Density-matrix bounds for H₂NCO as it twists about C–N, (5e, 4o)

The model geometry is planar Cs, with these bond lengths in Å: C–O 1.19; C–N 1.34; N–H1 1.01; N–H2 1.01. Angles: O–C–N 130°, H1–N–C 120°, H2–N–C 121°. Dihedral: H1–N–C–O 180°. From there the two halves turn rigidly about C–N, until the dihedral O–C–N–H1 is θ = 180°, 160°, 140°, 125°, 110°, 100° and 90°. At each point H is the Coulomb Hamiltonian of 5 electrons in the 4 natural orbitals of a doublet CASSCF/def2-SVP solution, with 9 inner orbitals kept full. This finite model is defined by its integrals in double precision, and its lower bounds say nothing about the continuum.

Orbitals at 180° (main atomic weights):
1: in-plane π(C–O); O 2p 70%, C 2p 22%
2: π(C–O); O 2p 74%, C 2p 22%
3: in-plane π*(C–O); C 2p 46%, O 2p 26%
4: π*(C–O, C–N); C 2p 61%, O 2p 24%

E(θ) is H's lowest doublet eigenvalue, in millihartree (mEh) from −168.173 hartree. The correlation energy will mean its depth below Φ, the high-spin determinant of these orbitals with most weight in that state. How do the lower bounds hold up along this path, and what do they prove about its shape?

Energy bounds are rounded outwards (lower ones down, upper ones up). The gaps and percentages that follow come from the printed numbers, and are rounded up where marked ≤.

⟨H⟩ is linear in the one- and two-electron density matrices (the moments), so its minimum under conditions that every state obeys is a lower bound, here certified in interval arithmetic. The minimizing moments are called the optimum. With annihilators a, occupations n = a†a and their total N, ⟨B†B⟩ ≥ 0 for any linear combination B of monomials aa (D), a†a† (Q) or a†a (G). For aaa (T1) or a†aa (T2), the three-electron terms cancel in ⟨B†B + BB†⟩ ≥ 0. With S_z = S = 1/2, the sum rules are ⟨X(N↑ − 3)⟩ = ⟨X(N↓ − 2)⟩ = ⟨XS₊⟩ = 0 for X = 1 or a†a.

Full CI gives the trial state Ψ, which is numerically exact, so the gaps below are the lower bounds' own slack.
θ | natural occupations | weight of Φ | correlation energy | E ≤
180° | 1.98 1.95 1.02 0.06 | 0.96 | 42.6 | −42.517
160° | 1.98 1.94 1.02 0.06 | 0.96 | 43.2 | −39.738
140° | 1.98 1.94 1.02 0.06 | 0.96 | 44.8 | −32.217
125° | 1.98 1.93 1.02 0.07 | 0.96 | 46.3 | −24.949
110° | 1.98 1.93 1.02 0.07 | 0.95 | 47.8 | −18.256
100° | 1.98 1.92 1.02 0.08 | 0.95 | 48.5 | −15.255
90° | 1.98 1.92 1.02 0.08 | 0.95 | 48.7 | −14.155

Lower bounds, with each gap as a share of the correlation energy:
θ | DQ | DQG | DQG+T1 | DQG+T1+T2
180° | −90.7 (113%) | −43.029 (1.2%) | −42.518 (≤ 0.0024%) | −42.518 (≤ 0.0024%)
160° | −88.4 (113%) | −40.261 (1.2%) | −39.739 (≤ 0.0024%) | −39.739 (≤ 0.0024%)
140° | −81.9 (111%) | −32.766 (1.2%) | −32.218 (≤ 0.0023%) | −32.218 (≤ 0.0023%)
125° | −75.4 (109%) | −25.515 (1.2%) | −24.950 (≤ 0.0022%) | −24.950 (≤ 0.0022%)
110° | −68.8 (106%) | −18.828 (1.2%) | −18.257 (≤ 0.0021%) | −18.257 (≤ 0.0021%)
100° | −65.6 (104%) | −15.825 (1.2%) | −15.256 (≤ 0.0021%) | −15.256 (≤ 0.0021%)
90° | −64.4 (103%) | −14.723 (1.2%) | −14.156 (≤ 0.0021%) | −14.156 (≤ 0.0021%)
mean seconds | 0.03 | 0.06 | 0.08 | 0.2

Next is the DQG optimum, uncertified. An eigenvalue is the least value of a condition's mean square over B with coefficients of norm 1 (– if above −10⁻⁵).
θ | DQG gap | largest difference from Ψ's occupations | T1 eigenvalue | T2 eigenvalue | gap closed by T1
180° | 0.512 | 0.0013 | −0.00095 | −0.00099 | 99.8%
160° | 0.523 | 0.0013 | −0.00098 | −0.0010 | 99.8%
140° | 0.549 | 0.0014 | −0.0011 | −0.0011 | 99.8%
125° | 0.566 | 0.0015 | −0.0011 | −0.0013 | 99.8%
110° | 0.572 | 0.0015 | −0.0012 | −0.0014 | 99.8%
100° | 0.570 | 0.0015 | −0.0012 | −0.0014 | 99.8%
90° | 0.568 | 0.0015 | −0.0012 | −0.0014 | 99.8%

At 180°, Ψ has the leading weights |2210⟩ 0.962, |1121⟩ 0.018, |2012⟩ 0.017 (digits are occupations of that point's natural orbitals, in order). The DQG optimum violates T1, for example on orbitals 1 [in-plane π(C–O)], 2 [π(C–O)], 3 [in-plane π*(C–O)] and 4 [π*(C–O, C–N)]. Take B₁ = a₂↓a₂↑a₁↓, B₂ = a₄↓a₂↑a₁↓ and B₃ = a₄↓a₃↓a₂↑ (braces are anticommutators).
rounded mean of | Ψ | DQG
{B₁†, B₁} = n₁↓n₂↑n₂↓ + (1−n₁↓)(1−n₂↑)(1−n₂↓) = 1 − n₁↓ − n₂↑ − n₂↓ + n₁↓n₂↑ + n₁↓n₂↓ + n₂↑n₂↓ | 0.9635 | 0.9623
{B₂†, B₂} = n₁↓n₂↑n₄↓ + (1−n₁↓)(1−n₂↑)(1−n₄↓) | 0.0110 | 0.0116
{B₃†, B₃} = n₂↑n₃↓n₄↓ + (1−n₂↑)(1−n₃↓)(1−n₄↓) | 0.0067 | 0.0069
{B₁†, B₂} = [n₁↓n₂↑ − (1−n₁↓)(1−n₂↑)]a†₂↓a₄↓ = −(1 − n₁↓ − n₂↑)a†₂↓a₄↓ | −0.0059 | −0.0060
{B₁†, B₃} = −[n₂↑ + (1−n₂↑)]a†₁↓a†₂↓a₄↓a₃↓ = −a†₁↓a†₂↓a₄↓a₃↓ | 0.0774 | 0.0812
{B₂†, B₃} = −[n₂↑n₄↓ − (1−n₂↑)(1−n₄↓)]a†₁↓a₃↓ = (1 − n₂↑ − n₄↓)a†₁↓a₃↓ | −0.0028 | −0.0029
For B = B₁ − 2B₂ − 11B₃, the last column gives ⟨B†B + BB†⟩ = 0.9623 + 4×0.0116 + 121×0.0069 + 4×0.0060 − 22×0.0812 − 44×0.0029 = −0.0464, against 0.0158 in Ψ. Alone, this 3×3 block gives E ≥ −42.983, closing 9.0% of the gap.

At 110°, where the DQG gap is largest in mEh, Ψ has the leading weights |2210⟩ 0.953, |2012⟩ 0.025, |1121⟩ 0.016. The DQG optimum violates T1, for example on orbitals 1, 2 [π(C–O)], 3 [π*(C–O, C–N)] and 4 [π*(C–O)]. Take B₁ = a₂↓a₂↑a₁↓, B₂ = a₄↑a₃↓a₂↓ and B₃ = a₄↓a₃↓a₂↑.
rounded mean of | Ψ | DQG
{B₁†, B₁} = n₁↓n₂↑n₂↓ + (1−n₁↓)(1−n₂↑)(1−n₂↓) = 1 − n₁↓ − n₂↑ − n₂↓ + n₁↓n₂↑ + n₁↓n₂↓ + n₂↑n₂↓ | 0.9542 | 0.9531
{B₂†, B₂} = n₂↓n₃↓n₄↑ + (1−n₂↓)(1−n₃↓)(1−n₄↑) | 0.0101 | 0.0108
{B₃†, B₃} = n₂↑n₃↓n₄↓ + (1−n₂↑)(1−n₃↓)(1−n₄↓) | 0.0059 | 0.0060
{B₁†, B₂} = [n₂↓ + (1−n₂↓)]a†₁↓a†₂↑a₄↑a₃↓ = a†₁↓a†₂↑a₄↑a₃↓ | 0.0970 | 0.1015
{B₁†, B₃} = −[n₂↑ + (1−n₂↑)]a†₁↓a†₂↓a₄↓a₃↓ = −a†₁↓a†₂↓a₄↓a₃↓ | −0.0683 | −0.0733
{B₂†, B₃} = [n₃↓ + (1−n₃↓)]a†₂↓a†₄↑a₄↓a₂↑ = a†₂↓a†₄↑a₄↓a₂↑ | −0.0065 | −0.0068
For B = B₁ − 6B₂ + 5B₃, the last column gives ⟨B†B + BB†⟩ = 0.9531 + 36×0.0108 + 25×0.0060 − 12×0.1015 − 10×0.0733 + 60×0.0068 = −0.0511, against 0.0083 in Ψ. Alone, this 3×3 block gives E ≥ −18.575, closing 44% of the gap.

At 90°, Ψ has the leading weights |2210⟩ 0.951, |2012⟩ 0.028, |1121⟩ 0.015. The DQG optimum violates T1, for example on orbitals 1, 2 [π(C–O)], 3 [π*(C–O, C–N)] and 4 [π*(C–O)]. Take B₁ = a₂↓a₂↑a₁↓, B₂ = a₄↑a₃↓a₂↓ and B₃ = a₄↓a₃↓a₂↑.
rounded mean of | Ψ | DQG
{B₁†, B₁} = n₁↓n₂↑n₂↓ + (1−n₁↓)(1−n₂↑)(1−n₂↓) = 1 − n₁↓ − n₂↑ − n₂↓ + n₁↓n₂↑ + n₁↓n₂↓ + n₂↑n₂↓ | 0.9519 | 0.9508
{B₂†, B₂} = n₂↓n₃↓n₄↑ + (1−n₂↓)(1−n₃↓)(1−n₄↑) | 0.0098 | 0.0105
{B₃†, B₃} = n₂↑n₃↓n₄↓ + (1−n₂↑)(1−n₃↓)(1−n₄↓) | 0.0057 | 0.0057
{B₁†, B₂} = [n₂↓ + (1−n₂↓)]a†₁↓a†₂↑a₄↑a₃↓ = a†₁↓a†₂↑a₄↑a₃↓ | −0.0951 | −0.0998
{B₁†, B₃} = −[n₂↑ + (1−n₂↑)]a†₁↓a†₂↓a₄↓a₃↓ = −a†₁↓a†₂↓a₄↓a₃↓ | 0.0657 | 0.0708
{B₂†, B₃} = [n₃↓ + (1−n₃↓)]a†₂↓a†₄↑a₄↓a₂↑ = a†₂↓a†₄↑a₄↓a₂↑ | −0.0059 | −0.0063
For B = B₁ + 6B₂ − 5B₃, the last column gives ⟨B†B + BB†⟩ = 0.9508 + 36×0.0105 + 25×0.0057 − 12×0.0998 − 10×0.0708 + 60×0.0063 = −0.0563, against 0.0030 in Ψ. Alone, this 3×3 block gives E ≥ −14.440, closing 50% of the gap.

One point's lower bound and another's upper bound enclose E(90°) − E(180°), which the trial energies put at 28.362.
conditions | at least | at most | width over that
DQG | −14.723 − (−42.517) = 27.794 | −14.155 − (−43.029) = 28.874 | 3.8%
DQG+T1 | −14.156 − (−42.517) = 28.361 | −14.155 − (−42.518) = 28.363 | 0.0071%
DQG+T1+T2 | −14.156 − (−42.517) = 28.361 | −14.155 − (−42.518) = 28.363 | 0.0071%
DQG proves that 180° is the lowest of these points in this orbital space, whereas DQ cannot rule out 160°, 140°, 125°, 110°, 100° or 90°.